Weighted cluster bounds for the two-orbital Kanamori model on the square bilayer at n = 2

Spin-½ electrons move on an infinite two-dimensional lattice with sites A and B in each cell. Each site i also has a second orbital, labelled i′. Each cell's bonds, with the far end's cell offset in brackets, are of two types:
  α: A–A(1,0), B–B(1,0), A–A(0,1), B–B(0,1), with t = 1, t′ = 0.5
  β (between the layers): A–B, with t = 0.5, t′ = 0.25
Each site has five bonds.

  H = Σ_bonds [−t T_ij − t′ T_i′j′] + Σ_sites [(U/2) q_i² + (U₂/2) q_i′² + ε′ q_i′ + U′ q_i q_i′ − J_H(2 S_i·S_i′ + (1/2) q_i q_i′ − P_ii′)],

with T_ij = Σ_σ (c†_iσ c_jσ + h.c.), q_i = n_i − 1, S_i the spin at i and P_ij = c†_i↑ c†_i↓ c_j↓ c_j↑ + h.c. Here U = 6, U₂ = 6, ε′ = 1, U′ = 4.8 and J_H = 0.6. There are n = 2 electrons per site, or 4 per cell, and e is the ground-state energy per site. How well do clusters of 2 to 4 sites bound e from below?

Bounds are rounded outwards (lower ones down, upper ones up), and levels are rounded down unless marked “about”. Unless stated otherwise, gaps and percentages come from the printed numbers.

Single bonds. Sharing each site's terms equally among its bonds writes H as a sum of two-site operators h.
  α, 4 per cell: h = −T_12 − 0.5 T_1′2′ + 0.6(q_1² + q_1′² + q_2² + q_2′²) + 0.9(q_1 q_1′ + q_2 q_2′) − 0.24(S_1·S_1′ + S_2·S_2′) + 0.12(P_11′ + P_22′) + 0.2(q_1′ + q_2′). With N = 0 to 8 electrons the lowest levels are 3.8, 1.3, −0.6901, −1.6710, −2.1385, −1.2714, 0.1082, 2.1 and 4.6.
  β, 1 per cell: h = −0.5 T_12 − 0.25 T_1′2′ + 0.6(q_1² + q_1′² + q_2² + q_2′²) + 0.9(q_1 q_1′ + q_2 q_2′) − 0.24(S_1·S_1′ + S_2·S_2′) + 0.12(P_11′ + P_22′) + 0.2(q_1′ + q_2′). The levels are 3.8, 1.8, 0.2319, −0.5173, −0.8192, −0.1360, 1.82 − 0.03√821 ≥ 0.9604, 2.6 and 4.6.
The minima add, so e ≥ [4 × (−2.1385) − 0.8192]/2 = −4.6866.

Upper bounds come from trial states. Uncorrelated sites, filled at random so as to minimize just the on-site terms, have energy −0.3. A Hartree–Fock state in a doubled cell (local spins up to 0.48 per orbital, hardly any net spin) gives e ≤ −1.0321. Separate strips holding 3/5 of the bonds, in matrix-product states of bond dimension 50, give e ≤ −0.7536. A gap is the distance from a lower bound to −1.0321, relative to the energy −0.3 + 1.0321 = 0.7321 gained over the uncorrelated sites.

Anderson's clusters. Averaging a ground state over the lattice's symmetries keeps its energy and gives equivalent terms equal means. All sites are equivalent. So if a cluster operator h has the same total coefficient, for each type of term, as one cell of H − μ Σ (q_i + q_i′), then 2e = ⟨h⟩, which is at least the lowest level λ of h over all sectors of particle number and Sᶻ. Each bound has its own best μ, and a cluster's means refer to a mixture of the lowest states of h with the right density. The table gives the lower bound on e when each total is shared equally, and when the shares are optimized. Sites are named by position, so B10 is site B of cell (1,0).
row | sites | shape | bonds | largest sector | equal weights | optimized | gap | seconds
(a) | A00 B00 A01 | path | 1α 1β | 400 | −4.6249 | −4.0126 | 407% | 0.8
(b) | A00 B00 A01 B01 | 4-ring | 2α 2β | 4900 | −3.9781 | −3.9781 | 402% | 2
(c) | A00 B00 A01 A10 | star | 2α 1β | 4900 | −3.0396 | −2.4987 | 200% | 16
At equal size, optimized (c) beats (b) despite having fewer bonds.

Number the sites as listed, from 1. Row (a) has bonds α 13, β 12. In its certificate, at μ = 0.5, h is the sum over rows of the coefficient times the average of the operators.
operators | equal share | mean at equal shares (uncertified) | optimized coefficient, rounded
q_i², total 6:
  q_1² | 1/3 | 0.41 | 3.75
  q_2² | 1/3 | 0.01 | 0
  q_3² | 1/3 | 0.41 | 2.25
q_i′², total 6:
  q_1′² | 1/3 | 0.33 | 3.87
  q_2′² | 1/3 | 0.003 | 0
  q_3′² | 1/3 | 0.33 | 2.13
q_i q_i′, total 9:
  q_1 q_1′ | 1/3 | −0.09 | 5.51
  q_2 q_2′ | 1/3 | −0.00002 | 0
  q_3 q_3′ | 1/3 | −0.09 | 3.49
S_i·S_i′, total −2.4:
  S_1·S_1′ | 1/3 | 0.02 | −1.78
  S_2·S_2′ | 1/3 | 0.25 | 0
  S_3·S_3′ | 1/3 | 0.02 | −0.62
P_ii′, total 1.2:
  P_11′ | 1/3 | −0.02 | 0.83
  P_22′ | 1/3 | −0.00001 | 0
  P_33′ | 1/3 | −0.02 | 0.37
q_i′, total 1:
  q_1′ | 1/3 | −0.0002 | 0.5
  q_2′ | 1/3 | 0.00 | 0
  q_3′ | 1/3 | −0.0002 | 0.5
q_i, total −1:
  q_1 | 1/3 | 0.0002 | −0.51
  q_2 | 1/3 | 0.00 | 0.01
  q_3 | 1/3 | 0.0002 | −0.5
The terms that leave no choice add −4 T_13 − 2 T_1′3′ − 0.5 T_12 − 0.25 T_1′2′.
With 0, 1, 2, … electrons the lowest levels are about 21.00, 8.61, −0.72, −5.69, −8.032, −8.029, −8.026, −8.022, −8.017, −4.68, 1.28, 9.62, 21.00. The proved minimum gives e ≥ −8.0322/2 = −4.0161. A separate certificate, not shown, has less rounded coefficients, and its own minimum over all particle numbers gives −4.0126. Equal weights let ⟨q_3²⟩ exceed ⟨q_2²⟩ by 0.40, and the optimum brings both to about 0.37.

Reweighting (a) gains 0.6123, or 17% of its gap at equal weights. By the unrounded bounds of separate runs, reweighting only q_i² with q_i′² gives 16% of that gain, only S_i·S_i′ gives 14%, only q_i q_i′ gives 3%, only P_ii′ gives 1% and only q_i′ with q_i gives under 1%. Reweighting all but q_i² with q_i′² gives 20%, all but S_i·S_i′ gives 92%, all but q_i q_i′ gives 47%, all but P_ii′ gives 95% and all but q_i′ with q_i gives 85%.

The gap 2.9805 of (a) splits among the terms of H by the difference of their uncertified means:
term | coefficient per site | mean in the bound | in the best trial state | part of the gap
T_ij on α bonds | −2 | 1.8405 | 0.4915 | 2.6980
T_i′j′ on α bonds | −1 | 1.6826 | 0.2882 | 1.3944
q_i² | 3 | 0.3662 | 0.1405 | −0.6771
q_i′² | 3 | 0.2719 | 0.0454 | −0.6795
q_i q_i′ | 4.5 | −0.0937 | 0.0000 | 0.4217
S_i·S_i′ | −1.2 | 0.0437 | 0.2021 | −0.1901
Four smaller terms, not listed, make up 0.0129. These approximate parts add up to 2.9803.

Result: −2.4987 ≤ e ≤ −1.0321, a gap of 200%. The lower bound comes from row (c), by a separate certificate that is not shown.